Second-order bounds on the C3–C6 π bond order in triplet tetramethyleneethane

Tetramethyleneethane, C₆H₈, is the planar all-trans zigzag CH₂–C(CH₂)–C(CH₂)–CH₂, numbered 1 to 4 in that order, with C5 on C2 and C6 on C3. Its chain bonds lie in the yz plane at ±30° to +y, with the even atoms towards +z, and all its angles are 120°. Its bonds, and their symmetric copies, are C1–C2 = 1.40, C2–C3 = 1.53, C2–C5 = 1.40 and C–H = 1.09 Å. Ĥ is the Coulomb Hamiltonian of 6 π electrons (38 more are frozen) in 6 orbitals: π₁² π₂² π₃¹ π₄¹ of Hartree–Fock (ROHF) in cc-pVDZ, and the 2 virtual π combinations closest to the STO-3G space. Its rounded integrals define a finite-basis problem, not the continuum one. Energies are in Eh, with totals counted from E(ROHF) = −231.740 Eh. The spin-averaged Fock levels are π₁ −0.466 (30% each on C2 and C3), π₂ −0.359 (19% each on C2 and C3), π₃ −0.117, π₄ −0.091, π₅ 0.266 (20% each on C2 and C3) and π₆ 0.419 (31% each on C2 and C3). Percentages are uncertified weights of orbitals on atoms and, below, of vectors in excitations i → a of the ROHF determinant (only the largest are listed).

ψ is the lowest of 99 ³Bu states (in C₂h), and A is the C3–C6 π bond order, ½(u†v + v†u) summed over spin, for their atomic p_x orbitals u and v, averaged over its C₂h images. Operators are projected on these states. Atomic orbitals are the valence STO-3G functions, projected on the active orbitals and Löwdin-orthogonalized. Enclose ⟨A⟩ in ψ with a width quadratic in the error of the trial states φ: Ritz vectors in the Hartree–Fock determinant's Krylov spaces. A sharp floor under the second level may be used. Bounds are rounded outwards. Widths are taken from the printed bounds; other table entries, intermediate steps and diagnostics use unrounded values.

As exceptions, shares of the width and ratios quoted in the text come from the printed numbers. The bound s on the sine of φ's angle to ψ is rounded up.

The one-electron matrix of A has the rounded eigenvalues −0.25 (×2), 0 (×2), 0.25 (×2). Filling the unrounded ones from either end with 4 up spins and 2 down spins gives A₋ = −1 ≤ A ≤ A₊ = 1. The second ³Bu level (55% π₂ → π₃), rounded down, is β = 0.044. A verified Cholesky factorization of Ĥ − β plus a rank-one term proves that only ψ lies below it (this step needs the whole matrix, and is not timed below). Let E and a be the means in φ, r = (Ĥ − E)φ, σ = ‖r‖ and f = (A − a)φ. By Temple and Eckart, the sine of φ's angle to ψ is at most s = σ/√(σ² + (β − E)²).

For x ⊥ φ, subtracting [Ĥ, |x⟩⟨φ| − |φ⟩⟨x|] from A leaves ⟨A⟩ unchanged since ψ is an eigenstate (the hypervirial theorem). In φ, the mean becomes a′ = a − 2⟨r, x⟩ and the spread ρ = ‖f − Kx‖, where K is Ĥ − E projected off φ. Splitting ψ along and across φ then puts ⟨A⟩ between a′ ∓ 2sρ + s²(A∓ − a′ ∓ 2σ‖x‖), and solving Kx ≈ f removes the term linear in s.

Krylov 6 has E = −0.0745 and σ = 0.003901, so s = 0.003901/√(0.003901² + 0.1185²) ≈ 0.033. It has a = 0.63545, ‖f‖ = 0.3667 and ⟨r, f⟩ = 0.000137. On f, K has mean 0.41317 and root mean square 0.50958, so the best multiple is x = (0.41317/0.50958²) f = 1.59 f, with ρ = 0.3667×√(1 − (0.41317/0.50958)²) ≈ 0.215. With x minimizing ρ among m vectors f, Kf, …:
m | ms | ρ | ‖x‖ | a′ | 2sρ | lower | upper
0 | – | 0.367 | 0 | 0.63545 | 0.0241 | 0.609 | 0.660
1 | 0.1 | 0.215 | 0.583 | 0.63502 | 0.0141 | 0.619 | 0.650
2 | 0.5 | 0.149 | 1.10 | 0.63493 | 0.00978 | 0.623 | 0.646
4 | 0.8 | 0.0472 | 1.92 | 0.63484 | 0.00310 | 0.6299 | 0.6384
8 | 1 | 0.00267 | 2.07 | 0.63487 | 0.000176 | 0.6329 | 0.6355
16 | 2 | 7.37×10⁻⁶ | 2.07 | 0.63489 | 4.85×10⁻⁷ | 0.6331 | 0.6354

At m = 16 the bounds are 0.63489 − 4.85×10⁻⁷ − 0.00108×(1.635 + 0.016) and 0.63489 + 4.85×10⁻⁷ + 0.00108×(0.365 + 0.016). The two terms in ρ are then 0.042% of the width, against 95% at m = 0. The last x is 42% π₂ → π₃, 22% π₄ → π₅ and 17% π₁ → π₄, and its largest contributions to a′ − a are −0.00023 (π₂² → π₅²), −8.3×10⁻⁵ (π₂ π₃ → π₄ π₅) and −7.8×10⁻⁵ (π₁ π₄ → π₃ π₆).

Diagonalization gives 0.634868, from which these errors are counted. Each row uses the first m within 15% of its best width (before clipping to A's range), and the last column divides its width by 0.0549, the distance from ROHF's 0.6898 to the uncertified true 0.6349 (A₋ or A₊ marks a bound no better than that):
φ | dimension | σ | s | error of a | of the last a′ | width at m = 0 | m used | lower | upper | relative width
ROHF | 1 | 0.207 | 0.979 | 0.055 | 0.057 | 2.0 | 0 | A₋ | A₊ | 36
Krylov 2 | 2 | 0.0936 | 0.654 | 0.011 | 0.0073 | 1.6 | 4 | −0.3 | A₊ | 24
Krylov 4 | 4 | 0.0112 | 0.0942 | 0.00097 | 0.00023 | 0.16 | 8 | 0.619 | 0.640 | 0.38
Krylov 6 | 6 | 0.00390 | 0.0329 | 0.00059 | 2.3×10⁻⁵ | 0.051 | 16 | 0.6331 | 0.6354 | 0.042
Krylov 8 | 8 | 0.000729 | 0.00615 | −7.1×10⁻⁵ | 4.8×10⁻⁷ | 0.0092 | 16 | 0.634806 | 0.634883 | 0.0014

For ROHF the commutator gains less than 15%. From Krylov 2 to Krylov 8, s falls 110-fold, the plain width 170-fold and the corrected one 17000-fold. The ROHF value, 0.6897884, is first excluded by Krylov 4, and Krylov 8 proves that correlation in this space lowers ⟨A⟩ by 0.054905 to 0.054983. Of the uncertified shift, −0.0549, changes of occupation (chiefly π₁ −0.068, π₂ −0.096, π₃ +0.004, π₅ +0.102 and π₆ +0.061) supply −0.0562. The other 0.0013 is off-diagonal, A_pq times the density matrix, with its largest terms from π₂–π₆ (2×0.0441×0.0125 ≈ 0.0011) and π₁–π₅ (2×0.0328×0.00319 ≈ 0.00021).

Changing C2–C3 from 1.53 Å, with new orbitals, Krylov 8 gives:
C2–C3 | ROHF | range | s | m | ρ | a′ | lower | upper
1.30 Å | 0.669 | [−1, 1] | 0.012 | 16 | 2.5×10⁻⁵ | 0.61136 | 0.61114 | 0.61142
1.70 Å | 0.697 | [−1, 1] | 0.0043 | 16 | 2.9×10⁻⁶ | 0.641979 | 0.641949 | 0.641986
1.80 Å | 0.7 | [−1, 1] | 0.0034 | 16 | 2.0×10⁻⁶ | 0.644292 | 0.644272 | 0.644296

So ⟨A⟩ rises at each step from 1.30 Å to 1.80 Å.